Local energies of the spin-½ Ising–Heisenberg sawtooth chain with a field along z and a field along x

Each cell n ∈ ℤ has spins aₙ and bₙ of length ½ (ħ = 1), and

H = Σₙ [aᶻₙbᶻₙ + bᶻₙaᶻₙ₊₁ + aₙ·aₙ₊₁ − 1.5 (aᶻₙ + bᶻₙ) − 0.25 (aˣₙ + bˣₙ)].

Bound the ground-state energy per cell, e, by Barta's inequality with Jastrow functions.

Bounds are rounded outwards (lower ones down, upper ones up), but a fraction's decimal after ≈ is rounded to the nearest. Gaps come from the printed bounds.

No pattern of turns by π about z, repeating every one or two cells, makes all off-diagonal elements negative. So replace each by minus its size, which gives an energy e′ ≤ e. The gaps below include e − e′. The ground state is then nonnegative, so for any ψ > 0, e′ is an average of the local energy Hψ/ψ per cell over configurations, and at least its minimum. A pattern lists the sites in the order a₁, b₁, a₂, … and repeats.

For ψ = 1 the local energy is −1 on ↑↑, −0.5 on ↑↓, 2 on ↓↓, −0.75 on ↑↑↑↓, −1.75 on ↑↑↓↑, −1.5 on ↑↑↑↑↓↑ and −4/3 on ↑↑↓↑↑↓, and a search of all patterns finds nothing lower than −1.75.

For ψ = Πₙ u^(bᶻₙ), lowering aᶻₙ and raising aᶻₙ₊₁ multiplies ψ by 1; lowering aᶻₙ, by 1; lowering bᶻₙ, by u⁻¹.

pattern | local energy | at u = 7
↑↑ | −0.875 − 0.125u⁻¹ | −0.8929
↑↓ | −0.375 − 0.125u | −1.2500
↓↑ | −0.375 − 0.125u⁻¹ | −0.3929
↓↓ | 2.125 − 0.125u | 1.2500
↑↑↓↑ | −1.625 − 0.125u⁻¹ | −1.6429
↑↑↑↑↓↑ | −1.375 − 0.125u⁻¹ | −1.3929
↑↑↓↑↑↓ | −29/24 − (1/12)u⁻¹ − (1/24)u | −1.5119

Each piece of the local energy depends on at most three consecutive spins, so a configuration is a path through overlapping words, and the lowest is a cycle. The table shows a few, including the lowest from a search of them all, the pattern ↑↑↓↑, so e ≥ −23/14 ≈ −1.6429.

For ψ = Πₙ u^(aᶻₙ) v^(bᶻₙ) w^(2 (aᶻₙbᶻₙ + bᶻₙaᶻₙ₊₁)) t^(2 aᶻₙaᶻₙ₊₁), lowering aᶻₙ and raising aᶻₙ₊₁ multiplies ψ by w^(−2bᶻₙ₋₁ + 2bᶻₙ₊₁) t^(−2aᶻₙ₋₁ + 2aᶻₙ₊₂); lowering aᶻₙ, by u⁻¹ w^(−2bᶻₙ₋₁ − 2bᶻₙ) t^(−2aᶻₙ₋₁ − 2aᶻₙ₊₁); lowering bᶻₙ, by v⁻¹ w^(−2aᶻₙ − 2aᶻₙ₊₁).

pattern | local energy | at u = 2, v = 5, w = 4/5, t = 3/4
↑↑ | −0.75 − 0.125(u⁻¹w⁻²t⁻² + v⁻¹w⁻²) | −0.9627
↑↓ | −0.25 − 0.125(u⁻¹w²t⁻² + vw²) | −0.7211
↓↑ | −0.25 − 0.125(v⁻¹w² + uw²t⁻²) | −0.5504
↓↓ | 2.25 − 0.125(vw⁻² + uw⁻²t⁻²) | 0.5790
↑↑↓↑ | −1 − 0.0625(u⁻¹w⁻²t² + uw²t²) − 0.125v⁻¹ − 0.5t² | −1.37872
↑↑↑↑↓↑ | −1.25 − (1/12)(u⁻¹w⁻² + v⁻¹) − (1/24)(v⁻¹w⁻² + uw²t²) | −1.3748
↑↑↓↑↑↓ | −0.75 − (1/12)(u⁻¹ + v⁻¹) − (1/3)w² − (1/24)(vw² + uw²t²) | −1.1850
↑↓↑↓↓↓ | −1/12 − (1/12)(u⁻¹w² + v) − (1/24)(vw² + uw⁻²t²) | −0.7332
↑↑↑↑↓↑↓↑ | −0.75 − 0.0625(u⁻¹w⁻² + v⁻¹ + uw²) − 0.03125(v⁻¹w⁻² + v⁻¹w²) − 0.25t⁻² | −1.3495

With words of seven spins, the search finds no cycle below the pattern ↑↑↓↑, so e ≥ −1.3788.

A matrix-product state of bond dimension 32 gives e ≤ −1.223. Each row below optimizes one factor for every product of z components of its type. Distances count places in the order above. The factors printed above were simplified, so a row of the same type can do better. A gap is the distance to −1.223 as a fraction of |e| ≈ 1.223.

products | factors | e ≥ | gap | some lowest patterns | time
one site | 2 | −1.638 | 34% | ↑↓, ↑↑↓↑ | 0.01 s
pairs, distance ≤ 1 | 4 | −1.636 | 34% | ↑↓, ↑↑↓↑, ↑↑↓↑↑↓↓↓ | 0.01 s
pairs, distance ≤ 2 | 6 | −1.357 | 11% | ↑↑↓↑, ↑↑↑↑↓↑, ↑↑↓↑↑↓ | 0.04 s
pairs, distance ≤ 3 | 8 | −1.356 | 11% | ↑↑↓↑, ↑↑↑↑↓↑, ↑↑↑↑↓↑↓↑ | 0.06 s
pairs, distance ≤ 4 | 10 | −1.339 | 9.5% | ↑↓, ↑↑↓↑, ↑↑↑↑↓↑↓↑ | 0.1 s
pairs, distance ≤ 5 | 12 | −1.339 | 9.5% | ↑↑↓↑, ↑↑↑↑↓↑↓↑, ↑↑↑↑↑↑↓↑↓↑ | 0.4 s
pairs, distance ≤ 6 | 14 | −1.321 | 8.0% | ↑↑↑↑↑↑↓↑↓↑, ↑↑↑↑↓↑↑↑↓↑, ↑↑↓↑↑↑↓↑↑↓ | 2 s
degree ≤ 4, distance ≤ 2 | 8 | −1.356 | 11% | ↑↑↑↑↓↑, ↑↑↑↑↓↓, ↑↑↑↓↓↓ | 0.04 s
degree ≤ 4, distance ≤ 3 | 16 | −1.356 | 11% | ↑↑↓↑, ↑↓↓↓, ↑↑↑↑↓↑ | 0.1 s

So local energies and that state give −1.321 ≤ e ≤ −1.223. The lower bound comes from the optimized factors of the row “pairs, distance ≤ 6”, by a separate certificate that is not printed. For comparison, locally translation-invariant density matrices on seven spins give e ≥ −1.263 (0.4 s), a gap of 0.040, which is 2.5 times narrower than the 0.098 of local energies. Altogether, with those density matrices, −1.263 ≤ e ≤ −1.223.